Density-matrix bounds for HAlSiH as the Al–Si bond stretches, (5e, 6o)

The model geometry is planar Cs, with these bond lengths in Å: Al–Si 2.30; Al–H1 1.60; Si–H2 1.64. Angles: H1–Al–Si 162°, H2–Si–Al 56°. Dihedral: H1–Al–Si–H2 0°. From there Al–Si is set to r = 2, 2.3, 2.8, 3.3, 3.9, 4.6 and 5.8 Å, the pieces moving rigidly. At each point H is the Coulomb Hamiltonian of 5 electrons in the 6 natural orbitals of a ²A″ CASSCF/cc-pVDZ solution, with 12 inner orbitals (10 a′, 2 a″) kept full. This finite model is defined by its integrals in double precision, and its lower bounds say nothing about the continuum.

Orbitals at 2.3 Å (Cs labels; main atomic weights):
1 (a′): mixed; Si 3s 26%, Si 3p 26%, Al 3p 24%
2 (a′): on Si; Si 3p 42%, Si 3s 42%
3 (a″): π(Al–Si); Si 3p 66%, Al 3p 32%
4 (a′): mixed; Si 3p 54%, Al 3s 21%
5 (a″): π*(Al–Si); Al 3p 48%, Si 3p 30%, non-valence 22%
6 (a′): σ*(Al–Si, Si–H2); Si 3p 39%, Al 3s 9%, non-valence 35%

E(r) is H's lowest doublet eigenvalue, in millihartree (mEh) from −531.923 hartree. The correlation energy will mean its depth below Φ, the high-spin determinant of these orbitals with most weight in that state. How do the lower bounds hold up along this path, and what do they prove about its shape?

Energy bounds are rounded outwards (lower ones down, upper ones up). The gaps and percentages that follow come from the printed numbers, and are rounded up where marked ≤.

⟨H⟩ is linear in the one- and two-electron density matrices (the moments), so its minimum under conditions that every state obeys is a lower bound, here certified in interval arithmetic. The minimizing moments are called the optimum. With annihilators a, occupations n = a†a and their total N, ⟨B†B⟩ ≥ 0 for any linear combination B of monomials aa (D), a†a† (Q) or a†a (G). For aaa (T1) or a†aa (T2), the three-electron terms cancel in ⟨B†B + BB†⟩ ≥ 0. With S_z = S = 1/2, the sum rules are ⟨X(N↑ − 3)⟩ = ⟨X(N↓ − 2)⟩ = ⟨XS₊⟩ = 0 for X = 1 or a†a.

Full CI gives the trial state Ψ (²A″), which is numerically exact, so the gaps below are the lower bounds' own slack.
r | natural occupations | weight of Φ | correlation energy | E ≤
2 Å | 1.98 1.93 1.00 0.04 0.03 0.02 | 0.95 | 39.2 | −6.505
2.3 Å | 1.97 1.93 0.99 0.05 0.04 0.02 | 0.94 | 42.7 | −42.849
2.8 Å | 1.96 1.92 0.98 0.06 0.06 0.02 | 0.92 | 45.2 | −21.848
3.3 Å | 1.94 1.92 1.00 0.07 0.05 0.02 | 0.92 | 43.1 | −3.761
3.9 Å | 1.93 1.92 1.00 0.08 0.05 0.02 | 0.92 | 45.0 | 0.174
4.6 Å | 1.93 1.92 1.00 0.08 0.05 0.02 | 0.92 | 45.8 | 1.237
5.8 Å | 1.93 1.91 1.00 0.09 0.05 0.02 | 0.92 | 45.9 | 2.229

Lower bounds, with each gap as a share of the correlation energy:
r | DQ | DQG | DQG+T1 | DQG+T1+T2
2 Å | −108.1 (259%) | −11.60 (13%) | −8.048 (3.9%) | −6.570 (0.17%)
2.3 Å | −162.8 (281%) | −49.02 (14%) | −44.723 (4.4%) | −42.959 (0.26%)
2.8 Å | −150.7 (285%) | −30.55 (19%) | −24.10 (5.0%) | −22.017 (0.37%)
3.3 Å | −119.4 (268%) | −8.84 (12%) | −4.648 (2.1%) | −3.817 (0.13%)
3.9 Å | −144.8 (322%) | −1.289 (3.3%) | −0.115 (0.64%) | 0.163 (0.024%)
4.6 Å | −177.2 (390%) | 0.693 (1.2%) | 1.093 (0.31%) | 1.235 (≤ 0.0044%)
5.8 Å | −218 (480%) | 1.930 (0.65%) | 2.154 (0.16%) | 2.228 (≤ 0.0022%)
mean seconds | 0.09 | 0.2 | 0.4 | 2.2

Next is the DQG optimum, uncertified. An eigenvalue is the least value of a condition's mean square over B with coefficients of norm 1 (– if above −10⁻⁵).
r | DQG gap | largest difference from Ψ's occupations | T1 eigenvalue | T2 eigenvalue | gap closed by T1
2 Å | 5.095 | 0.014 | −0.0096 | −0.016 | 70%
2.3 Å | 6.171 | 0.018 | −0.013 | −0.020 | 70%
2.8 Å | 8.702 | 0.022 | −0.020 | −0.031 | 74%
3.3 Å | 5.079 | 0.014 | −0.017 | −0.030 | 83%
3.9 Å | 1.463 | 0.0083 | −0.012 | −0.025 | 80%
4.6 Å | 0.544 | 0.0030 | −0.021 | −0.040 | 74%
5.8 Å | 0.299 | 0.0017 | −0.025 | −0.046 | 75%

At 2.3 Å, Ψ has the leading weights |221000⟩ 0.942, |201200⟩ 0.010, |201020⟩ 0.0071 (digits are occupations of that point's natural orbitals, in order). The DQG optimum violates T2, for example on orbitals 1 [mixed], 2 [on Si] and 4 [mixed]. Take B₁ = a†₄↑a₂↓a₁↓ and B₂ = a†₂↑a₄↓a₁↓ (braces are anticommutators).
rounded mean of | Ψ | DQG
{B₁†, B₁} = n₁↓n₂↓(1−n₄↑) + (1−n₁↓)(1−n₂↓)n₄↑ = n₄↑ + n₁↓n₂↓ − n₁↓n₄↑ − n₂↓n₄↑ | 0.945 | 0.955
{B₂†, B₂} = n₁↓(1−n₂↑)n₄↓ + (1−n₁↓)n₂↑(1−n₄↓) | 0.014 | 0.007
{B₁†, B₂} = −[n₁↓ + (1−n₁↓)]a†₂↑a†₂↓a₄↓a₄↑ = −a†₂↑a†₂↓a₄↓a₄↑ | 0.099 | 0.104
In the last column the cross term's size exceeds the Cauchy–Schwarz limit √(0.955×0.007) = 0.082. For B = B₁ − 7B₂, ⟨B†B + BB†⟩ = 0.955 + 49×0.007 − 14×0.104 = −0.158, against 0.245 in Ψ. Alone, this 2×2 block gives E ≥ −48.98, closing 0.6% of the gap.

That optimum also violates T1, for example on orbitals 1 [mixed], 2 [on Si], 3 [π(Al–Si)], 4 [mixed] and 5 [π*(Al–Si)]. Take B₁ = a₅↑a₄↑a₃↓ and B₂ = a₄↑a₂↑a₁↓.
rounded mean of | Ψ | DQG
{B₁†, B₁} = n₃↓n₄↑n₅↑ + (1−n₃↓)(1−n₄↑)(1−n₅↑) = 1 − n₃↓ − n₄↑ − n₅↑ + n₃↓n₄↑ + n₃↓n₅↑ + n₄↑n₅↑ | 0.9520 | 0.9577
{B₂†, B₂} = n₁↓n₂↑n₄↑ + (1−n₁↓)(1−n₂↑)(1−n₄↑) | 0.0089 | 0.0054
{B₁†, B₂} = −[n₄↑ + (1−n₄↑)]a†₃↓a†₅↑a₂↑a₁↓ = −a†₃↓a†₅↑a₂↑a₁↓ | 0.0606 | 0.0894
In the last column the cross term's size exceeds the Cauchy–Schwarz limit √(0.9577×0.0054) = 0.0719. For B = B₁ − 8B₂, ⟨B†B + BB†⟩ = 0.9577 + 64×0.0054 − 16×0.0894 = −0.1271, against 0.5520 in Ψ. Alone, this 2×2 block gives E ≥ −49.00, closing 0.3% of the gap.

At 2.8 Å, where the DQG gap is largest in mEh, Ψ has the leading weights |221000⟩ 0.923, |210110⟩ 0.019, |201200⟩ 0.012. The DQG optimum violates T2, for example on orbitals 3 [π(Al–Si)] and 6 [partly outer]. For B = a†₆↓a₆↑a₃↑, {B†, B} = n₃↑n₆↑(1−n₆↓) + (1−n₃↑)(1−n₆↑)n₆↓ = n₆↓ + n₃↑n₆↑ − n₃↑n₆↓ − n₆↑n₆↓ has the mean 0.002 in Ψ, but −0.005 in that optimum. Alone, this inequality gives E ≥ −30.40, closing 1.7% of the gap.

That optimum also violates T1, for example on orbitals 1, 2 [mixed], 3 [π(Al–Si)], 4 [σ*(Al–Si)] and 5 [π*(Al–Si)]. Take B₁ = a₅↑a₄↑a₃↓ and B₂ = a₄↑a₂↑a₁↓.
rounded mean of | Ψ | DQG
{B₁†, B₁} = n₃↓n₄↑n₅↑ + (1−n₃↓)(1−n₄↑)(1−n₅↑) = 1 − n₃↓ − n₄↑ − n₅↑ + n₃↓n₄↑ + n₃↓n₅↑ + n₄↑n₅↑ | 0.934 | 0.944
{B₂†, B₂} = n₁↓n₂↑n₄↑ + (1−n₁↓)(1−n₂↑)(1−n₄↑) | 0.009 | 0.003
{B₁†, B₂} = −[n₄↑ + (1−n₄↑)]a†₃↓a†₅↑a₂↑a₁↓ = −a†₃↓a†₅↑a₂↑a₁↓ | 0.063 | 0.090
In the last column the cross term's size exceeds the Cauchy–Schwarz limit √(0.944×0.003) = 0.053. For B = B₁ − 8B₂, ⟨B†B + BB†⟩ = 0.944 + 64×0.003 − 16×0.090 = −0.304, against 0.502 in Ψ. Alone, this 2×2 block gives E ≥ −30.50, closing 0.6% of the gap.

At 5.8 Å, Ψ has the leading weights |221000⟩ 0.916, |201200⟩ 0.041, |021020⟩ 0.026. The DQG optimum violates T1, for example on orbitals 2 [on Al], 4 [Al 3pπ] and 5 [Si 3p]. Take B₁ = a₅↑a₄↓a₄↑ and B₂ = a₅↑a₂↓a₂↑.
rounded mean of | Ψ | DQG
{B₁†, B₁} = n₄↑n₄↓n₅↑ + (1−n₄↑)(1−n₄↓)(1−n₅↑) = 1 − n₄↑ − n₄↓ − n₅↑ + n₄↑n₄↓ + n₄↑n₅↑ + n₄↓n₅↑ | 0.932 | 0.984
{B₂†, B₂} = n₂↑n₂↓n₅↑ + (1−n₂↑)(1−n₂↓)(1−n₅↑) | 0.068 | 0.015
{B₁†, B₂} = [n₅↑ + (1−n₅↑)]a†₄↑a†₄↓a₂↓a₂↑ = a†₄↑a†₄↓a₂↓a₂↑ | −0.202 | −0.202
In the last column the cross term's size exceeds the Cauchy–Schwarz limit √(0.984×0.015) = 0.121. For B = B₁ + 4B₂, ⟨B†B + BB†⟩ = 0.984 + 16×0.015 − 8×0.202 = −0.392, against 0.404 in Ψ. Alone, this 2×2 block, the better of two tried, gives E ≥ 1.948, closing 6.0% of the gap.

One point's lower bound and another's upper bound enclose E(5.8 Å) − E(2.3 Å), which the trial energies put at 45.078.
conditions | at least | at most | width over that
DQG | 1.930 − (−42.849) = 44.779 | 2.229 − (−49.02) = 51.249 | 14%
DQG+T1 | 2.154 − (−42.849) = 45.003 | 2.229 − (−44.723) = 46.952 | 4.3%
DQG+T1+T2 | 2.228 − (−42.849) = 45.077 | 2.229 − (−42.959) = 45.188 | 0.25%
DQG proves that 2.3 Å is the lowest of these points in this orbital space, whereas DQ cannot rule out 2 Å, 2.8 Å, 3.3 Å, 3.9 Å, 4.6 Å or 5.8 Å.